Power iteration with two-sided bounds for hard-core bosons on a graph of seven sites and ten bonds

The bonds ⟨ij⟩ are 1–2, 1–3, 2–4, 2–5, 3–5, 3–6, 4–5, 4–7, 5–6, 6–7. N bosons, at most one to a site, have H = Σ [V nᵢnⱼ − t(bᵢ†bⱼ + bⱼ†bᵢ)]. Enclose the lowest eigenvalue E₀ for
  (a) N = 5; t = 1 on 1–2, 1–3, 4–7, 6–7 and 2 elsewhere; V = 3
  (b) N = 5; t = 3; V = −4
  (c) N = 5; t = 3; V = 4

Bounds are rounded outwards (lower ones down, upper ones up). Percentages come from the rounded numbers as printed.

(a) No off-diagonal element is positive, so by Perron–Frobenius some ground state is nonnegative and has every symmetry. Up to the site permutations (2 3)(4 6) and (1 7)(2 4)(3 6), the amplitudes (with their weights) are ψ₁ on 1111100 (4), ψ₂ on 1111010 (2), ψ₃ on 1111001 (4), ψ₄ on 1110101 (2), ψ₅ on 1101110 (4), ψ₆ on 1101101 (2), ψ₇ on 1100111 (2), ψ₈ on 0111110 (1). The weight w counts the configurations that share an amplitude. H is symmetric for the squared norm Σ wψ², and ⟨H⟩ = Σ wψ(Hψ)/Σ wψ². On the amplitudes, H acts as
  (Hψ)₁ = 18ψ₁ − 2ψ₂ − ψ₄ − 2ψ₅
  (Hψ)₂ = −4ψ₁ + 12ψ₂ − 2ψ₃ − 4ψ₅
  (Hψ)₃ = −ψ₂ + 10ψ₃ − 2ψ₄ − 2ψ₆ − 2ψ₇
  (Hψ)₄ = −2ψ₁ − 4ψ₃ + 12ψ₄ − 4ψ₇
  (Hψ)₅ = −2ψ₁ − 2ψ₂ + 15ψ₅ − ψ₆ − ψ₇ − ψ₈
  (Hψ)₆ = −4ψ₃ − 2ψ₅ + 15ψ₆
  (Hψ)₇ = −4ψ₃ − 4ψ₄ − 2ψ₅ + 12ψ₇
  (Hψ)₈ = −4ψ₅ + 18ψ₈

For any positive ψ, E₀ lies between the least and the greatest ratio Hψ/ψ (Collatz–Wielandt), taken entry by entry. A well-chosen constant minus H amplifies the ground state. Apply 16 − H repeatedly, removing common factors. Each row gives valid bounds, rounded outwards, with the first entry that sets each, and the best are kept:
ψ | Hψ | least ratio | greatest ratio
(1, 1, 1, 1, 1, 1, 1, 1) | (13, 2, 3, 2, 8, 9, 2, 14) | 2.0000 (ψ₂) | 14.0000 (ψ₈)
(3, 14, 13, 14, 8, 7, 14, 2) | (−4, 98, 46, 54, 63, 37, 44, 4) | −1.3334 (ψ₁) | 7.8750 (ψ₅)
(52, 126, 162, 170, 65, 75, 180, 28) | (384, 720, 644, 568, 336, 347, 702, 244) | 3.3411 (ψ₄) | 8.7143 (ψ₈)
The last ψ has ⟨H⟩ = (79872 + 181440 + 417312 + 193120 + 87360 + 52050 + 252720 + 6832)/(10816 + 31752 + 104976 + 57800 + 16900 + 11250 + 64800 + 784) ≤ 4.2488.

Hence 3.3411 ≤ E₀ ≤ 4.2488, a gap of 12% of the trial energy's depth below the best unsymmetrized configuration (at 12). Numerically (uncertified) E₀ ≈ 4.0963, so the lower bound has 83% of the slack.

(b) Now
  (Hψ)₁ = −24ψ₁ − 3ψ₂ − 3ψ₄ − 3ψ₅
  (Hψ)₂ = −6ψ₁ − 16ψ₂ − 6ψ₃ − 6ψ₅
  (Hψ)₃ = −3ψ₂ − 19ψ₃ − 3ψ₄ − 3ψ₆ − 3ψ₇
  (Hψ)₄ = −6ψ₁ − 6ψ₃ − 16ψ₄ − 6ψ₇
  (Hψ)₅ = −3ψ₁ − 3ψ₂ − 20ψ₅ − 3ψ₆ − 3ψ₇ − 3ψ₈
  (Hψ)₆ = −6ψ₃ − 6ψ₅ − 20ψ₆
  (Hψ)₇ = −6ψ₃ − 6ψ₄ − 6ψ₅ − 16ψ₇
  (Hψ)₈ = −12ψ₅ − 24ψ₈

Apply −20 − H repeatedly:
ψ | Hψ | least ratio | greatest ratio
(1, 1, 1, 1, 1, 1, 1, 1) | (−33, −34, −31, −34, −35, −32, −34, −36) | −36.0000 (ψ₈) | −31.0000 (ψ₃)
(13, 14, 11, 14, 15, 12, 14, 16) | (−441, −458, −371, −452, −507, −396, −464, −564) | −35.2500 (ψ₈) | −32.2857 (ψ₄)
(181, 178, 151, 172, 207, 156, 184, 244) | (−6015, −6082, −4939, −5848, −6969, −5268, −6124, −8340) | −34.1804 (ψ₈) | −32.7086 (ψ₃)
The last ψ has ⟨H⟩ = −23217460/692100 ≤ −33.5463.

Hence −34.1804 ≤ E₀ ≤ −33.5463, a gap of 6.6% of the trial energy's depth below the best unsymmetrized configuration (at −24). Numerically E₀ ≈ −33.5619, so the lower bound has 98% of the slack.

(c) Now
  (Hψ)₁ = 24ψ₁ − 3ψ₂ − 3ψ₄ − 3ψ₅
  (Hψ)₂ = −6ψ₁ + 16ψ₂ − 6ψ₃ − 6ψ₅
  (Hψ)₃ = −3ψ₂ + 13ψ₃ − 3ψ₄ − 3ψ₆ − 3ψ₇
  (Hψ)₄ = −6ψ₁ − 6ψ₃ + 16ψ₄ − 6ψ₇
  (Hψ)₅ = −3ψ₁ − 3ψ₂ + 20ψ₅ − 3ψ₆ − 3ψ₇ − 3ψ₈
  (Hψ)₆ = −6ψ₃ − 6ψ₅ + 20ψ₆
  (Hψ)₇ = −6ψ₃ − 6ψ₄ − 6ψ₅ + 16ψ₇
  (Hψ)₈ = −12ψ₅ + 24ψ₈

Apply 23 − H repeatedly:
ψ | Hψ | least ratio | greatest ratio
(1, 1, 1, 1, 1, 1, 1, 1) | (15, −2, 1, −2, 5, 8, −2, 12) | −2.0000 (ψ₂) | 15.0000 (ψ₁)
(8, 25, 22, 25, 18, 15, 25, 11) | (−12, 112, 16, 70, 108, 60, 10, 48) | −1.5000 (ψ₁) | 6.0000 (ψ₅)
(196, 463, 490, 505, 306, 285, 565, 205) | (882, 1456, 916, 574, 978, 924, 1234, 1248) | 1.1366 (ψ₄) | 6.0879 (ψ₈)
The last ψ has ⟨H⟩ = 7788856/3270321 ≤ 2.3817.

Hence 1.1366 ≤ E₀ ≤ 2.3817, a gap of 9.1% of the trial energy's depth below the best unsymmetrized configuration (at 16). Numerically E₀ ≈ 2.3044, so the lower bound has 94% of the slack.